Blume–Emery–Griffiths model on the close-packed bilayer, with J₁, J₁′, K₁, h and D

The infinite close-packed bilayer consists of the integer points (x, y, z) with z = 0 or 1 and x − y ≡ z mod 3, with metric R² = x² + xy + y² + 2z². Each site has a spin S = 0 or ±1, and H = Σ J SᵢSⱼ + Σ K Sᵢ²Sⱼ² + Σ D Sᵢ² − Σ h Sᵢ, counting each pair once, with couplings labelled by symmetry class.

class | R² | example | pairs per site
1 | 3 | (0,0,0) to (1,1,0), Δz = 0 | 3
1′ | 3 | (0,0,0) to (1,0,1), Δz = ±1 | 3/2

Bound the ground-state energy per site, E₀, for (J₁, J₁′, K₁, h, D) = (8, 2, 6, 89, 1), (4, 3, −2, 32, 11), (6, −1, 4, 1, 1) and (5, 4, 1, 18, 3).

With spatial averages M = ⟨S⟩, Q = ⟨S²⟩, C = ⟨SᵢSⱼ⟩ and X = ⟨Sᵢ²Sⱼ²⟩, the energy per site is E = 3J₁C₁ + (3/2)J₁′C₁′ + 3K₁X₁ − hM + DQ. An inequality that holds in every state of a small cluster can be averaged over all the cluster's symmetry images. That makes it a linear constraint on these moments in any configuration, periodic or not. Below, a, b, c, … are the values on a cluster's sites, in order, and brackets give the classes of their pairs. Each step adds a constraint that the last optimum violates, and minimizes E again. The steps were picked from a wider search, with the final certificate known.

For (8, 2, 6, 89, 1), E = −89M + Q + 24C₁ + 3C₁′ + 18X₁. Term by term, E ≥ −116 at the moments (M, Q, C₁, C₁′, X₁) = (1, 0, −1, −1, 0).
On the site a (0,0,0), the integer N = a has ⟨N⟩ = M and ⟨N²⟩ = Q, so N(N−1) ≥ 0 gives L₁ = −M + Q ≥ 0. It was −1 at the last optimum; now linear programming gives E ≥ −115 at (1, 1, −1, −1, 0).
On (0,0,0), (1,1,0) [in class 1], (a+b−1)(a+b−2) ≥ 0 gives L₂ = 1 − 3M + Q + C₁ ≥ 0. It was −2; now E ≥ −67 at (1, 1, 1, −1, 0).
On (0,0,0), (1,0,1) [in class 1′], (a+b−1)(a+b−2) ≥ 0 gives L₃ = 1 − 3M + Q + C₁′ ≥ 0. It was −2; now E ≥ −61 at (1, 1, 1, 1, 0).
On the sites of L₂, −a² − b² + a²b² ≥ −1 in all 3² states, so L₄ = 1 − 2Q + X₁ ≥ 0. It was −1; now E ≥ −44 at (1/2, 1/2, 0, 0, 0).
On the equilateral triangle a (0,0,0), b (1,1,0), c (−1,2,0) [all pairs in class 1], (a+b+c−1)(a+b+c−2) ≥ 0 gives L₅ = 2 − 9M + 3Q + 6C₁ ≥ 0. It was −1; now E ≥ −131/3 at (2/3, 2/3, 1/3, 1/3, 1/3).
On the regular tetrahedron a (2,−1,0), b (0,0,0), c (1,1,0), d (1,0,1) [ab, ac, bc in class 1; ad, bd, cd in 1′], N = a+b+c+d has ⟨N⟩ = 4M and ⟨N²⟩ = 4Q + 6C₁ + 6C₁′, so (N−2)(N−3) ≥ 0 gives L₆ = 3 − 10M + 2Q + 3C₁ + 3C₁′ ≥ 0. It was −1/3; now E ≥ −87/2 at (3/4, 3/4, 1/2, 1/2, 1/2).
The certificate is E + 87/2 = 12L₁ + (45/2)L₂ + (3/2)L₃ + 18L₄ + (1/2)L₆, in which no term is negative. From above, a search of periodic cells suggests S = 0 at (0,0,0), (0,2,1); otherwise S = +1, with periods (2,2,0), (−2,4,0) (8-site cell). Per cell SᵢSⱼ sums to 12 over 24 and 6 over 12 pairs, which matches the optimum, so E₀ = −87/2.
Relative to the ordering energy (a uniformly random configuration’s energy minus this one’s), 26/3 + 87/2 = 313/6, the gap went 139%, 137%, 45%, 34%, 0.96%, 0.32%, 0, and dropping one constraint reopens it to 6.1% (L₁), 14% (L₂), 0.96% (L₃), 34% (L₄) or 0.32% (L₆). For general couplings the multipliers are (6J₁ + 3J₁′ + 24K₁ − 2h + 4D)/2 on L₁, (3h − 6J₁ − 9J₁′ − 18K₁ − 3D)/4 on L₂, (3h − 18J₁ − 3J₁′ − 18K₁ − 3D)/4 on L₃, 3K₁ on L₄ and (6J₁ + 3J₁′ + 6K₁ − h + D)/4 on L₆. Varying h alone, the proof holds for 87 ≤ h ≤ 91. Below 87 the structure is beaten by S = 0 where y ≡ 0 mod 3; otherwise S = +1 (6-site cell), with moments (2/3, 2/3, 1/3, 4/9, 1/3). Above 91 it is beaten by S = +1 everywhere, with moments (1, 1, 1, 1, 1).

For (4, 3, −2, 32, 11), E = −32M + 11Q + 12C₁ + (9/2)C₁′ − 6X₁. With L₁ to L₆, E ≥ −14 at (2/3, 2/3, 1/3, 4/9, 1).
On the sites of L₂, −a − b + a² + b² + ab − a²b² ≥ 0 in all 3² states, so L₇ = −2M + 2Q + C₁ − X₁ ≥ 0. It was −2/3; now E ≥ −58/5 at (4/5, 1, 3/5, 2/5, 1).
On the sites of L₃, −a − b + ab ≥ −1 in all 3² states, so L₈ = 1 − 2M + C₁′ ≥ 0. It was −1/5; now E ≥ −11 at (1/2, 1, 0, 0, 1).
The certificate is E + 11 = (9/2)L₄ + (1/2)L₆ + (21/2)L₇ + 3L₈ + 2(1 − Q). Take S = −1 at (0,0,0), (0,2,1); otherwise S = +1, with periods (2,2,0), (−2,4,0) (8-site cell). Per cell SᵢSⱼ sums to 0 over 24 and 0 over 12 pairs, which matches the optimum, so E₀ = −11.
Relative to the ordering energy, 14/3 + 11 = 47/3, the gap went 19%, 3.8%, 0, and dropping one constraint reopens it to 5.7% (L₄), 1.1% (L₆), 19% (L₇) or 3.8% (L₈). As C₁′ = −3L₄ + L₆ − 3L₇ − 2L₈ + 2(1 − Q), any configuration within ε of E₀ has −(2/3)ε ≤ C₁′ ≤ 2ε.

For (6, −1, 4, 1, 1), E = −M + Q + 18C₁ − (3/2)C₁′ + 12X₁. With L₁ to L₈, E ≥ −19 at (−5/12, 1/12, −1, 1, 0).
On the sites of L₂, (a+b)(a+b−1) ≥ 0 gives L₉ = −M + Q + C₁ ≥ 0. It was −1/2; now E ≥ −37/2 at (−1/2, 1/2, −1, 1, 0).
On the sites of L₂, ab + a²b² ≥ 0 in all 3² states, so L₁₀ = C₁ + X₁ ≥ 0. It was −1; now E ≥ −13/2 at (−1/6, 5/6, −1, 1, 1).
On the sites of L₅, (a+b+c)(a+b+c+1) ≥ 0 gives L₁₁ = M + Q + 2C₁ ≥ 0. It was −4/3; now E ≥ −65/18 at (1/6, 13/18, −4/9, 1, 4/9).
On the sites of L₅, (a+b+c)(a+b+c−1) ≥ 0 gives L₁₂ = −M + Q + 2C₁ ≥ 0. It was −1/3; now E ≥ −17/6 at (0, 2/3, −1/3, 1, 1/3).
On (0,0,0), (1,1,0), (1,0,1) [ab in 1; ac, bc in 1′], (a+b−c)(a+b−c−1) ≥ 0 gives L₁₃ = −M + 3Q + 2C₁ − 4C₁′ ≥ 0. It was −8/3; now E ≥ −11/6 at (0, 2/3, −1/3, 1/3, 1/3).
On the regular tetrahedron a (2,−1,0), b (0,0,0), c (1,1,0), d (1,0,1), add these lines, whose means follow the arrows:
  −(a² + b² + c²) → −3Q
  ab + ac + bc → 3C₁
  −(ad + bd + cd) → −3C₁′
  a²b² + a²c² + b²c² → 3X₁
Over 3⁴ states the least sum is −2, so L₁₄ = 2 − 3Q + 3C₁ − 3C₁′ + 3X₁ ≥ 0. It was −1; now E ≥ −4/3 at (0, 2/3, −1/3, 0, 1/3).
The certificate is E + 4/3 = (1/3)L₄ + (61/6)L₁₀ + (13/12)L₁₁ + (25/12)L₁₂ + (1/2)L₁₄. Take S = −1 where y ≡ 0 mod 3; S = +1 for 1; otherwise S = 0 (6-site cell). Per cell SᵢSⱼ sums to −6 over 18 and 0 over 9 pairs, which matches the optimum, so E₀ = −4/3.
Relative to the ordering energy, 6 + 4/3 = 22/3, the gap went 241%, 234%, 70%, 31%, 20%, 6.8%, 0, and dropping one constraint reopens it to 2.3% (L₄), 35% (L₁₀), 30% (L₁₁), 9.5% (L₁₂) or 6.8% (L₁₄). For general couplings the multipliers are (3J₁ + 3J₁′ − 3K₁ − 2D)/3 on L₄, (3J₁′ + 24K₁ + 4D − 6J₁)/6 on L₁₀, (12J₁ + 3J₁′ − 12K₁ − 6h − 2D)/12 on L₁₁, (12J₁ + 3J₁′ − 12K₁ + 6h − 2D)/12 on L₁₂ and −J₁′/2 on L₁₄. Varying J₁′ alone, the proof holds for −4/3 ≤ J₁′ ≤ 0.

For (5, 4, 1, 18, 3), E = −18M + 3Q + 15C₁ + 6C₁′ + 3X₁. With L₁ to L₁₄, E ≥ −8 at (0, 2/3, −1/3, −1, 1/3).
On the sites of L₃, (a+b)(a+b−1) ≥ 0 gives L₁₅ = −M + Q + C₁′ ≥ 0. It was −1/3; now E ≥ −15/2 at (1/6, 5/6, −1/3, −2/3, 2/3).
On the sites of L₁₄, add:
  −d − 2(a + b + c) → −7M
  a² + b² + c² → 3Q
  2(ab + ac + bc) → 6C₁
  ad + bd + cd → 3C₁′
Over 3⁴ states the least sum is −1, so L₁₆ = 1 − 7M + 3Q + 6C₁ + 3C₁′ ≥ 0. It was −5/3; now E ≥ −91/18 at (7/18, 1/2, 0, 2/27, 0).
On (0,0,0), (1,1,0), (−1,2,0), add:
  −(a + b + c) → −3M
  −(a² + b² + c²) → −3Q
  ab + ac + bc → 3C₁
  a²b² + a²c² + b²c² → 3X₁
Over 3³ states the least sum is −2, so L₁₇ = 2 − 3M − 3Q + 3C₁ + 3X₁ ≥ 0. It was −2/3; now E ≥ −107/24 at (11/24, 7/8, −1/12, 1/36, 3/4).
On a cluster of 6 sites, optimized weights (not listed), checked on all 3⁶ states, give L₁₈ = 4 − 25M + 11Q + 16C₁ + 10C₁′ − 2X₁ ≥ 0. It was −7/18; now E ≥ −22/5 at (2/5, 2/5, 1/15, 1/15, 1/15).
The certificate is E + 22/5 = (1/20)L₅ + (3/2)L₁₆ + (11/10)L₁₇ + (3/20)L₁₈. Take S = −1 where y + 5z ≡ 0, 3 mod 10; S = 0 for 6, 7; otherwise S = +1 (20-site cell). Per cell SᵢSⱼ sums to −8 over 60 and 2 over 30 pairs, and the moments are (2/5, 4/5, −2/15, 1/15, 2/3), so E₀ = −22/5.
Relative to the ordering energy, 10/3 + 22/5 = 116/15, the gap went 47%, 40%, 8.5%, 0.75%, 0, and dropping one constraint reopens it to 10% (L₁₆), 8.5% (L₁₇) or 0.75% (L₁₈). Dropping just L₅ costs nothing. The simpler choice of S = −1 where 3y + z ≡ 0, 7, 12 mod 21; S = 0 for 6, 16, 19; otherwise S = +1 (14-site cell) has moments (5/14, 11/14, −1/7, 0, 13/21), so the certificate's nonzero terms are L₅ = 2/7 and L₁₈ = 4/21, and it lies (1/20)·(2/7) + (3/20)·(4/21) = 3/70 above the lower bound.

The searches whose results were kept took 0.7 s.